Bounds on ground-state properties from bounds on energies

Example 1: Cl₂ at 2.02 Å (singlet), in 6-31G*

Cl₂, with its nuclei 2.02 Å apart along z. Its nuclei are fixed at these points, in Å:
Cl1 0 0 −1.01
Cl2 0 0 1.01
We keep 14 electrons in 26 localized RHF/6-31G* orbitals, and freeze 20 core electrons. Filled in Hartree–Fock: 1 = s(Cl1), 2 = px(Cl1), 3 = py(Cl1), 4 = σ(Cl1–Cl2), 5 = s(Cl2), 6 = px(Cl2), 7 = py(Cl2). Empty: 8 = σ*(Cl1–Cl2). Outer (empty, and beyond the valence shells): 9–17 = s, px, py, pz, dxy, dyz, dz², dxz, dx²−y² on Cl1; 18–26 = s, px, py, pz, dxy, dyz, dz², dxz, dx²−y² on Cl2.

H is the Hamiltonian in these orbitals, defined by its integrals rounded to doubles, and E₀ is its lowest singlet energy, in this finite basis and not the continuum. Energies are in millihartree, measured from the Hartree–Fock energy, rounded to −918.90900 hartree. Hartree–Fock means the solution that our iterations reach, which need not be the lowest. Bounds are proved, rounding errors included, and other numbers are only computed. The bounds are rounded outwards, and the windows between them come from the printed numbers. A solve can stop short of its optimum, usually by under 0.1 millihartree, so two solves of the same program can differ slightly.

A lower bound L comes from a semidefinite program that writes H − L as a sum of squares, plus terms that vanish at this electron number and spin. The P, Q and G conditions supply the squares O†O in which O is a sum of terms a_p a_q (P), of terms a†_p a†_q (Q), or of terms a†_p a_q and a constant (G). The T2′ condition supplies (C + u)†(C + u) + (C + v)(C + v)†, whose three-body parts cancel. Here C is a sum of cubic terms a†_p a_q a_r, and u and v are sums of single annihilators. We use the doublet part of T2′, in which C has spin ½ and is a sum of terms E_pq a_r, where E_pq = a†_p↑ a_q↑ + a†_p↓ a_q↓. The dual program minimizes the energy over one- and two-electron density matrices that give the vanishing terms a zero mean and no allowed square a negative one. No real state need have these relaxed density matrices.

An upper bound comes from a trial state, for which we try two or more choices of orbitals and starting point, suggested by a rough solve with T2′, and keep the most promising. Apart from the bound, we compute the state's second-order perturbation correction, from a random sample of its terms if there are too many to sum. After the rough solve, each solve starts near the trial state's density matrices or from an earlier solution, so a relaxed value that hardly affects the lower bound can stay too close to the trial state's.

A selected-CI trial state of about 2 million determinants in localized orbitals gives E₀ ≤ −290.18, and second-order perturbation theory would lower its energy by 0.86. P, Q and G give E₀ ≥ −390.63, so the window between the bounds is 100.45 wide. Adding T2′ gives E₀ ≥ −293.73, a window of 3.55.

To bound the mean of an observable A, let E(λ) be the lowest singlet energy of H + λ(A − m), where m is the trial state's mean, rounded. Every lowest singlet of H has E(λ) ≤ E₀ + λ(⟨A⟩ − m), and E₀ ≤ U = −290.18. So a lower bound L on E(λ) gives ⟨A⟩ ≥ m − (U − L)/λ if λ > 0, and ⟨A⟩ ≤ m + (U − L)/|λ| if λ < 0.

If the window is W at λ = 0 and L falls by χλ²/2, the best |λ| is √(2W/χ), which bounds ⟨A⟩ to within √(2Wχ). We estimate χ as 2σ²/Δ, where σ² is the squared norm of (A − m)ψ and Δ is its mean excitation energy, both within the determinants of the trial state ψ. Each solve also gives the relaxed mean of A, and so that of H itself, which is L − λ(relaxed mean of A − m). At the best λ this equals U. So we raise |λ| if it lies below U, and lower |λ| if it lies above. For each sign we stop when it is near U, when the relaxed mean of A is nearly at the end of its range, or after four tries.

Observable 1 is the number of electrons in the outer orbitals. Its mean is 0.000 in Hartree–Fock and m = 0.185 in the trial state. The relaxed density matrices give 0.271 with P, Q and G, and 0.193 with T2′. Here σ² = 0.33 and Δ = 2600, so χ ≈ 2.5×10⁻⁴.

With P, Q and G, W ≈ 100, so we start at |λ| = 890 and expect ±0.22.
λ | relaxed mean of A | E(λ) ≥ | ⟨A⟩ | relaxed mean of H − U
890 | 0.095 | −413.54 | ≥ m − 123.36/890 ≥ 0.046 | −43
1200 | 0.073 | −445.05 | ≥ m − 154.87/1200 ≥ 0.055 | −20
1400 | 0.063 | −468.38 | ≥ m − 178.20/1400 ≥ 0.057 | −7
−890 | 7.360 | −2011.62 | ≤ m + 1721.44/890 ≤ 2.120 | 4664
−110 | 0.329 | −403.16 | ≤ m + 112.98/110 ≤ 1.213 | −97
−290 | 0.480 | −441.31 | ≤ m + 151.13/290 ≤ 0.707 | −66
−370 | 0.592 | −469.13 | ≤ m + 178.95/370 ≤ 0.669 | −28
So 0.057 ≤ ⟨A⟩ ≤ 0.669.

With T2′, W ≈ 3.5, so we start at |λ| = 170 and expect ±0.042.
λ | relaxed mean of A | E(λ) ≥ | ⟨A⟩ | relaxed mean of H − U
170 | 0.151 | −296.21 | ≥ m − 6.03/170 ≥ 0.149 | −0.2
−170 | 0.256 | −300.02 | ≤ m + 9.84/170 ≤ 0.243 | 2.2
−130 | 0.238 | −297.53 | ≤ m + 7.35/130 ≤ 0.242 | −0.5
So 0.149 ≤ ⟨A⟩ ≤ 0.242.

Observable 2 is the product S·S′ of the spins in the orbitals (σ(Cl1–Cl2) ± σ*(Cl1–Cl2))/√2, which lie mostly at the bond's two ends. Its mean is −0.375 in Hartree–Fock and m = −0.440 in the trial state. The relaxed density matrices give −0.437 with P, Q and G, and −0.439 with T2′. Here σ² = 0.14 and Δ = 1300, so χ ≈ 2.2×10⁻⁴.

With P, Q and G, W ≈ 100, so we start at |λ| = 950 and expect ±0.21.
λ | relaxed mean of A | E(λ) ≥ | ⟨A⟩ | relaxed mean of H − U
950 | −0.640 | −511.27 | ≥ m − 221.09/950 ≥ −0.673 | −31
1200 | −0.661 | −564.00 | ≥ m − 273.82/1200 ≥ −0.669 | −9
−950 | 0.062 | −737.69 | ≤ m + 447.51/950 ≤ 0.032 | 29
−820 | 0.047 | −673.47 | ≤ m + 383.29/820 ≤ 0.028 | 16
So −0.669 ≤ ⟨A⟩ ≤ 0.028.

With T2′, W ≈ 3.5, so we start at |λ| = 180 and expect ±0.039.
λ | relaxed mean of A | E(λ) ≥ | ⟨A⟩ | relaxed mean of H − U
180 | −0.488 | −298.08 | ≥ m − 7.90/180 ≥ −0.484 | 0.7
−180 | −0.378 | −299.18 | ≤ m + 9.00/180 ≤ −0.390 | 2.2
−140 | −0.394 | −297.02 | ≤ m + 6.84/140 ≤ −0.391 | −0.4
So −0.484 ≤ ⟨A⟩ ≤ −0.391.

Observable 3 is the probability n↑n↓ that σ(Cl1–Cl2) holds two electrons. Its mean is 1.000 in Hartree–Fock and m = 0.951 in the trial state. The relaxed density matrices give 0.953 with P, Q and G, and 0.949 with T2′. Here σ² = 0.047 and Δ = 1900, so χ ≈ 4.9×10⁻⁵.

With P, Q and G, W ≈ 100, so we start at |λ| = 2000 and expect ±0.099.
λ | relaxed mean of A | E(λ) ≥ | ⟨A⟩ | relaxed mean of H − U
2000 | 0.010 | −1870.62 | ≥ m − 1580.44/2000 ≥ 0.160 | 302
930 | 0.036 | −872.95 | ≥ m − 582.77/930 ≥ 0.324 | 268
450 | 0.351 | −454.79 | ≥ m − 164.61/450 ≥ 0.585 | 105
300 | 0.796 | −403.46 | ≥ m − 113.28/300 ≥ 0.573 | −67
−2000 | 0.988 | −448.60 | ≤ m + 158.42/2000 ≤ 1.031 | −84
−5300 | 0.994 | −584.34 | ≤ m + 294.16/5300 ≤ 1.007 | −66
−9200 | 0.997 | −759.33 | ≤ m + 469.15/9200 ≤ 1.002 | −46
−13000 | 0.9980 | −935.96 | ≤ m + 645.78/13000 ≤ 1.001 | −35
So 0.585 ≤ ⟨A⟩ ≤ 1.001. The upper end is no news, as A ≤ 1 in any state.

With T2′, W ≈ 3.5, so we start at |λ| = 380 and expect ±0.019.
λ | relaxed mean of A | E(λ) ≥ | ⟨A⟩ | relaxed mean of H − U
380 | 0.7891 | −307.80 | ≥ m − 17.62/380 ≥ 0.904 | 43.9
91 | 0.941 | −294.27 | ≥ m − 4.09/91 ≥ 0.906 | −3.2
170 | 0.930 | −295.48 | ≥ m − 5.30/170 ≥ 0.919 | −1.7
200 | 0.925 | −296.19 | ≥ m − 6.01/200 ≥ 0.920 | −0.8
−380 | 0.9681 | −297.18 | ≤ m + 7.00/380 ≤ 0.970 | −0.5
So 0.920 ≤ ⟨A⟩ ≤ 0.970.

Observable 4 is the number of electrons in the orbitals that Hartree–Fock leaves empty. Its mean is 0.000 in Hartree–Fock and m = 0.262 in the trial state. The relaxed density matrices give 0.430 with P, Q and G, and 0.276 with T2′. Here σ² = 0.51 and Δ = 2200, so χ ≈ 4.6×10⁻⁴.

With P, Q and G, W ≈ 100, so we start at |λ| = 660 and expect ±0.30.
λ | relaxed mean of A | E(λ) ≥ | ⟨A⟩ | relaxed mean of H − U
660 | 0.131 | −416.02 | ≥ m − 125.84/660 ≥ 0.071 | −39
870 | 0.105 | −446.42 | ≥ m − 156.24/870 ≥ 0.082 | −20
−660 | 4.444 | −1736.41 | ≤ m + 1446.23/660 ≤ 2.454 | 1314
−150 | 1.840 | −482.91 | ≤ m + 192.73/150 ≤ 1.547 | 44
−120 | 1.282 | −443.97 | ≤ m + 153.79/120 ≤ 1.544 | −31
−130 | 1.455 | −455.11 | ≤ m + 164.93/130 ≤ 1.531 | −10
So 0.082 ≤ ⟨A⟩ ≤ 1.531.

With T2′, W ≈ 3.5, so we start at |λ| = 120 and expect ±0.057.
λ | relaxed mean of A | E(λ) ≥ | ⟨A⟩ | relaxed mean of H − U
120 | 0.213 | −296.17 | ≥ m − 5.99/120 ≥ 0.212 | −0.1
−120 | 0.625 | −305.39 | ≤ m + 15.21/120 ≤ 0.389 | 28.4
−36 | 0.306 | −294.76 | ≤ m + 4.58/36 ≤ 0.390 | −3.0
−62 | 0.337 | −296.26 | ≤ m + 6.08/62 ≤ 0.361 | −1.4
−71 | 0.351 | −296.99 | ≤ m + 6.81/71 ≤ 0.358 | −0.5
So 0.212 ≤ ⟨A⟩ ≤ 0.358.

Observable 5 is the bond order, half the occupation of σ(Cl1–Cl2) minus half that of σ*(Cl1–Cl2). Its mean is 1.000 in Hartree–Fock and m = 0.928 in the trial state. The relaxed density matrices give 0.884 with P, Q and G, and 0.924 with T2′. Here σ² = 0.092 and Δ = 1300, so χ ≈ 1.4×10⁻⁴.

With P, Q and G, W ≈ 100, so we start at |λ| = 1200 and expect ±0.17.
λ | relaxed mean of A | E(λ) ≥ | ⟨A⟩ | relaxed mean of H − U
1200 | −0.873 | −1832.65 | ≥ m − 1542.47/1200 ≥ −0.358 | 619
410 | −0.168 | −557.47 | ≥ m − 267.29/410 ≥ 0.276 | 182
230 | 0.574 | −426.02 | ≥ m − 135.84/230 ≥ 0.337 | −54
290 | 0.338 | −453.79 | ≥ m − 163.61/290 ≥ 0.363 | 7
−1200 | 0.975 | −421.61 | ≤ m + 131.43/1200 ≤ 1.038 | −75
−2500 | 0.986 | −490.93 | ≤ m + 200.75/2500 ≤ 1.009 | −56
−3900 | 0.990 | −575.27 | ≤ m + 285.09/3900 ≤ 1.002 | −43
−5200 | 0.993 | −657.92 | ≤ m + 367.74/5200 ≤ 0.999 | −30
So 0.363 ≤ ⟨A⟩ ≤ 0.999.

With T2′, W ≈ 3.5, so we start at |λ| = 220 and expect ±0.031.
λ | relaxed mean of A | E(λ) ≥ | ⟨A⟩ | relaxed mean of H − U
220 | 0.770 | −305.43 | ≥ m − 15.25/220 ≥ 0.858 | 19.5
78 | 0.901 | −294.86 | ≥ m − 4.68/78 ≥ 0.868 | −2.6
120 | 0.882 | −296.37 | ≥ m − 6.19/120 ≥ 0.876 | −0.7
−220 | 0.952 | −296.39 | ≤ m + 6.21/220 ≤ 0.957 | −0.9
−260 | 0.954 | −297.39 | ≤ m + 7.21/260 ≤ 0.956 | −0.4
So 0.876 ≤ ⟨A⟩ ≤ 0.956.

Observable 6 is the kinetic energy of the electrons that aren't frozen, in hartree. Its mean is 35.702 in Hartree–Fock and m = 35.996 in the trial state. The relaxed density matrices give 36.176 with P, Q and G, and 36.007 with T2′. Here σ² = 53 and Δ = 1300, so χ ≈ 0.082.

With P, Q and G, W ≈ 100, so we start at |λ| = 49 and expect ±4.0.
λ | relaxed mean of A | E(λ) ≥ | ⟨A⟩ | relaxed mean of H − U
49 | 31.989 | −486.08 | ≥ m − 195.90/49 ≥ 31.998 | 0
−49 | 40.757 | −510.20 | ≤ m + 220.02/49 ≤ 40.487 | 13
So 31.998 ≤ ⟨A⟩ ≤ 40.487.

With T2′, W ≈ 3.5, so we start at |λ| = 9.2 and expect ±0.76.
λ | relaxed mean of A | E(λ) ≥ | ⟨A⟩ | relaxed mean of H − U
9.2 | 35.184 | −297.43 | ≥ m − 7.25/9.2 ≥ 35.207 | 0.2
−9.2 | 36.844 | −297.67 | ≤ m + 7.49/9.2 ≤ 36.811 | 0.3
So 35.207 ≤ ⟨A⟩ ≤ 36.811.

Example 2: the singlet HPSi (SMILES [Si]=P) with its Si–P–H angle at 180°, in 6-31G*

The definitions and methods carry over from above, with every symbol now referring to this example.

The singlet HPSi (SMILES [Si]=P), with its Si–P–H angle set to 180°. Its nuclei are fixed at these points, in Å:
Si −0.834 −0.826 0
P 0.667 0.661 0
H 1.662 1.646 0
We keep 10 electrons in 28 localized RHF/6-31G* orbitals, and freeze 20 core electrons. Filled in Hartree–Fock: 1 = s(Si), 2 = σ(Si–P), 3 = π(Si–P), 4 = πz(Si–P), 5 = σ(P–H). Empty: 6 = σ*(Si–P), 7 = π*(Si–P), 8 = πz*(Si–P), 9 = σ*(P–H). Outer (empty, and beyond the valence shells): 10–18 = s, px, py, pz, dxy, dyz, dz², dxz, dx²−y² on Si; 19–27 = s, px, py, pz, dxy, dyz, dz², dxz, dx²−y² on P; 28 = s on H.

Energies are in millihartree, measured from the Hartree–Fock energy, rounded to −630.11587 hartree.

A selected-CI trial state of about 2 million determinants in natural orbitals gives E₀ ≤ −234.18, and second-order perturbation theory would lower its energy by 0.88. P, Q and G give E₀ ≥ −300.97, so the window between the bounds is 66.79 wide. Adding T2′ gives E₀ ≥ −238.62, a window of 4.44.

Every lowest singlet of H has E(λ) ≤ E₀ + λ(⟨A⟩ − m), and E₀ ≤ U = −234.18.

Observable 1 is the probability n↑n↓ that s(Si) holds two electrons. Its mean is 1.000 in Hartree–Fock and m = 0.939 in the trial state. The relaxed density matrices give 0.929 with P, Q and G, and 0.933 with T2′. Here σ² = 0.057 and Δ = 980, so χ ≈ 1.2×10⁻⁴.

With P, Q and G, W ≈ 67, so we start at |λ| = 1100 and expect ±0.13.
λ | relaxed mean of A | E(λ) ≥ | ⟨A⟩ | relaxed mean of H − U
1100 | 0.005 | −1113.71 | ≥ m − 879.53/1100 ≥ 0.139 | 148
580 | 0.019 | −630.67 | ≥ m − 396.49/580 ≥ 0.255 | 137
310 | 0.114 | −389.49 | ≥ m − 155.31/310 ≥ 0.438 | 100
190 | 0.661 | −318.04 | ≥ m − 83.86/190 ≥ 0.497 | −31
−1100 | 0.985 | −335.61 | ≤ m + 101.43/1100 ≤ 1.032 | −51
−2500 | 0.993 | −406.45 | ≤ m + 172.27/2500 ≤ 1.008 | −37
−4000 | 0.996 | −489.68 | ≤ m + 255.50/4000 ≤ 1.003 | −28
−5400 | 0.997 | −570.17 | ≤ m + 335.99/5400 ≤ 1.002 | −23
So 0.497 ≤ ⟨A⟩ ≤ 1.002. The upper end is no news, as A ≤ 1 in any state.

With T2′, W ≈ 4.4, so we start at |λ| = 270 and expect ±0.032.
λ | relaxed mean of A | E(λ) ≥ | ⟨A⟩ | relaxed mean of H − U
270 | 0.333 | −274.54 | ≥ m − 40.36/270 ≥ 0.789 | 123.3
42 | 0.922 | −239.09 | ≥ m − 4.91/42 ≥ 0.822 | −4.2
100 | 0.898 | −240.68 | ≥ m − 6.50/100 ≥ 0.874 | −2.4
120 | 0.886 | −241.60 | ≥ m − 7.42/120 ≥ 0.877 | −1.1
−270 | 0.964 | −242.06 | ≤ m + 7.88/270 ≤ 0.969 | −1.1
−310 | 0.966 | −243.11 | ≤ m + 8.93/310 ≤ 0.968 | −0.6
So 0.877 ≤ ⟨A⟩ ≤ 0.968.

Observable 2 is the net charge of H, from intrinsic atomic orbitals (built on a minimal ANO-RCC basis), with any outer orbital counted on its own atom. Its mean is 0.068 in Hartree–Fock and m = 0.054 in the trial state. The relaxed density matrices give 0.055 with P, Q and G, and 0.054 with T2′. Here σ² = 0.40 and Δ = 800, so χ ≈ 0.0010.

With P, Q and G, W ≈ 67, so we start at |λ| = 370 and expect ±0.37.
λ | relaxed mean of A | E(λ) ≥ | ⟨A⟩ | relaxed mean of H − U
370 | −0.424 | −389.41 | ≥ m − 155.23/370 ≥ −0.366 | 22
320 | −0.362 | −367.12 | ≥ m − 132.94/320 ≥ −0.362 | 0
−370 | 0.477 | −382.81 | ≤ m + 148.63/370 ≤ 0.456 | 8
So −0.362 ≤ ⟨A⟩ ≤ 0.456.

With T2′, W ≈ 4.4, so we start at |λ| = 94 and expect ±0.094.
λ | relaxed mean of A | E(λ) ≥ | ⟨A⟩ | relaxed mean of H − U
94 | −0.070 | −244.46 | ≥ m − 10.28/94 ≥ −0.056 | 1.4
80 | −0.052 | −242.85 | ≥ m − 8.67/80 ≥ −0.055 | −0.2
−94 | 0.173 | −244.25 | ≤ m + 10.07/94 ≤ 0.162 | 1.1
−82 | 0.158 | −242.90 | ≤ m + 8.72/82 ≤ 0.161 | −0.2
So −0.055 ≤ ⟨A⟩ ≤ 0.161.

Observable 3 is the number of electrons in the orbitals that Hartree–Fock leaves empty. Its mean is 0.000 in Hartree–Fock and m = 0.457 in the trial state. The relaxed density matrices give 0.640 with P, Q and G, and 0.494 with T2′. Here σ² = 0.84 and Δ = 1000, so χ ≈ 0.0017.

With P, Q and G, W ≈ 67, so we start at |λ| = 280 and expect ±0.48.
λ | relaxed mean of A | E(λ) ≥ | ⟨A⟩ | relaxed mean of H − U
280 | 0.219 | −327.54 | ≥ m − 93.36/280 ≥ 0.123 | −27
370 | 0.177 | −350.97 | ≥ m − 116.79/370 ≥ 0.141 | −13
−280 | 4.946 | −906.09 | ≤ m + 671.91/280 ≤ 2.857 | 585
−80 | 1.305 | −336.70 | ≤ m + 102.52/80 ≤ 1.739 | −35
−110 | 1.901 | −370.48 | ≤ m + 136.30/110 ≤ 1.697 | 23
−100 | 1.669 | −357.04 | ≤ m + 122.86/100 ≤ 1.686 | −2
So 0.141 ≤ ⟨A⟩ ≤ 1.686.

With T2′, W ≈ 4.4, so we start at |λ| = 72 and expect ±0.12.
λ | relaxed mean of A | E(λ) ≥ | ⟨A⟩ | relaxed mean of H − U
72 | 0.337 | −242.34 | ≥ m − 8.16/72 ≥ 0.343 | 0.5
−72 | 0.994 | −254.92 | ≤ m + 20.74/72 ≤ 0.746 | 17.9
−29 | 0.614 | −241.29 | ≤ m + 7.11/29 ≤ 0.703 | −2.6
−40 | 0.682 | −243.37 | ≤ m + 9.19/40 ≤ 0.687 | −0.2
So 0.343 ≤ ⟨A⟩ ≤ 0.687.

Observable 4 is the number of electrons in the outer orbitals. Its mean is 0.000 in Hartree–Fock and m = 0.121 in the trial state. The relaxed density matrices give 0.170 with P, Q and G, and 0.129 with T2′. Here σ² = 0.18 and Δ = 1700, so χ ≈ 2.1×10⁻⁴.

With P, Q and G, W ≈ 67, so we start at |λ| = 800 and expect ±0.17.
λ | relaxed mean of A | E(λ) ≥ | ⟨A⟩ | relaxed mean of H − U
800 | 0.054 | −322.29 | ≥ m − 88.11/800 ≥ 0.010 | −35
1200 | 0.037 | −352.88 | ≥ m − 118.70/1200 ≥ 0.022 | −18
1400 | 0.032 | −370.23 | ≥ m − 136.05/1400 ≥ 0.023 | −11
−800 | 6.911 | −2361.37 | ≤ m + 2127.19/800 ≤ 2.780 | 3305
−93 | 0.213 | −307.42 | ≤ m + 73.24/93 ≤ 0.909 | −65
−260 | 0.412 | −334.74 | ≤ m + 100.56/260 ≤ 0.508 | −25
−330 | 1.422 | −379.33 | ≤ m + 145.15/330 ≤ 0.561 | 284
So 0.023 ≤ ⟨A⟩ ≤ 0.508.

With T2′, W ≈ 4.4, so we start at |λ| = 200 and expect ±0.043.
λ | relaxed mean of A | E(λ) ≥ | ⟨A⟩ | relaxed mean of H − U
200 | 0.089 | −241.50 | ≥ m − 7.32/200 ≥ 0.084 | −0.9
−200 | 0.218 | −247.60 | ≤ m + 13.42/200 ≤ 0.189 | 6.0
−120 | 0.171 | −241.87 | ≤ m + 7.69/120 ≤ 0.186 | −1.7
−140 | 0.181 | −242.97 | ≤ m + 8.79/140 ≤ 0.184 | −0.4
So 0.084 ≤ ⟨A⟩ ≤ 0.184.

Observable 5 is the product S·S′ of the spins in the orbitals (σ(P–H) ± σ*(P–H))/√2, which lie mostly at the bond's two ends. Its mean is −0.375 in Hartree–Fock and m = −0.425 in the trial state. The relaxed density matrices give −0.446 with P, Q and G, and −0.425 with T2′. Here σ² = 0.14 and Δ = 1500, so χ ≈ 1.9×10⁻⁴.

With P, Q and G, W ≈ 67, so we start at |λ| = 840 and expect ±0.16.
λ | relaxed mean of A | E(λ) ≥ | ⟨A⟩ | relaxed mean of H − U
840 | −0.586 | −385.57 | ≥ m − 151.39/840 ≥ −0.606 | −16
980 | −0.601 | −409.20 | ≥ m − 175.02/980 ≥ −0.604 | −3
−840 | 0.139 | −477.69 | ≤ m + 243.51/840 ≤ −0.135 | 230
−370 | −0.301 | −320.45 | ≤ m + 86.27/370 ≤ −0.191 | −40
−510 | −0.233 | −341.94 | ≤ m + 107.76/510 ≤ −0.213 | −10
So −0.604 ≤ ⟨A⟩ ≤ −0.213.

With T2′, W ≈ 4.4, so we start at |λ| = 220 and expect ±0.041.
λ | relaxed mean of A | E(λ) ≥ | ⟨A⟩ | relaxed mean of H − U
220 | −0.472 | −243.90 | ≥ m − 9.72/220 ≥ −0.470 | 0.6
−220 | −0.372 | −244.32 | ≤ m + 10.14/220 ≤ −0.378 | 1.5
−190 | −0.380 | −242.84 | ≤ m + 8.66/190 ≤ −0.379 | −0.1
So −0.470 ≤ ⟨A⟩ ≤ −0.379.

Observable 6 is the occupation of σ*(Si–P). Its mean is 0.000 in Hartree–Fock and m = 0.048 in the trial state. The relaxed density matrices give 0.066 with P, Q and G, and 0.052 with T2′. Here σ² = 0.060 and Δ = 1000, so χ ≈ 1.2×10⁻⁴.

With P, Q and G, W ≈ 67, so we start at |λ| = 1100 and expect ±0.13.
λ | relaxed mean of A | E(λ) ≥ | ⟨A⟩ | relaxed mean of H − U
1100 | 0.010 | −327.01 | ≥ m − 92.83/1100 ≥ −0.037 | −51
2500 | 0.004 | −385.66 | ≥ m − 151.48/2500 ≥ −0.013 | −41
4200 | 0.002 | −463.22 | ≥ m − 229.04/4200 ≥ −0.007 | −36
−1100 | 1.926 | −1824.26 | ≤ m + 1590.08/1100 ≤ 1.494 | 476
−350 | 1.573 | −480.35 | ≤ m + 246.17/350 ≤ 0.752 | 288
−140 | 0.155 | −307.91 | ≤ m + 73.73/140 ≤ 0.575 | −59
−230 | 0.773 | −336.05 | ≤ m + 101.87/230 ≤ 0.491 | 65
So −0.007 ≤ ⟨A⟩ ≤ 0.491. The lower end is no news, as A ≥ 0 in any state.

With T2′, W ≈ 4.4, so we start at |λ| = 270 and expect ±0.032.
λ | relaxed mean of A | E(λ) ≥ | ⟨A⟩ | relaxed mean of H − U
270 | 0.026 | −241.68 | ≥ m − 7.50/270 ≥ 0.020 | −1.6
350 | 0.023 | −243.55 | ≥ m − 9.37/350 ≥ 0.021 | −0.6
−270 | 1.185 | −293.49 | ≤ m + 59.31/270 ≤ 0.268 | 247.7
−29 | 0.057 | −238.82 | ≤ m + 4.64/29 ≤ 0.208 | −4.4
−88 | 0.073 | −239.82 | ≤ m + 5.64/88 ≤ 0.113 | −3.4
−120 | 0.087 | −240.82 | ≤ m + 6.64/120 ≤ 0.104 | −2.0
So 0.021 ≤ ⟨A⟩ ≤ 0.104.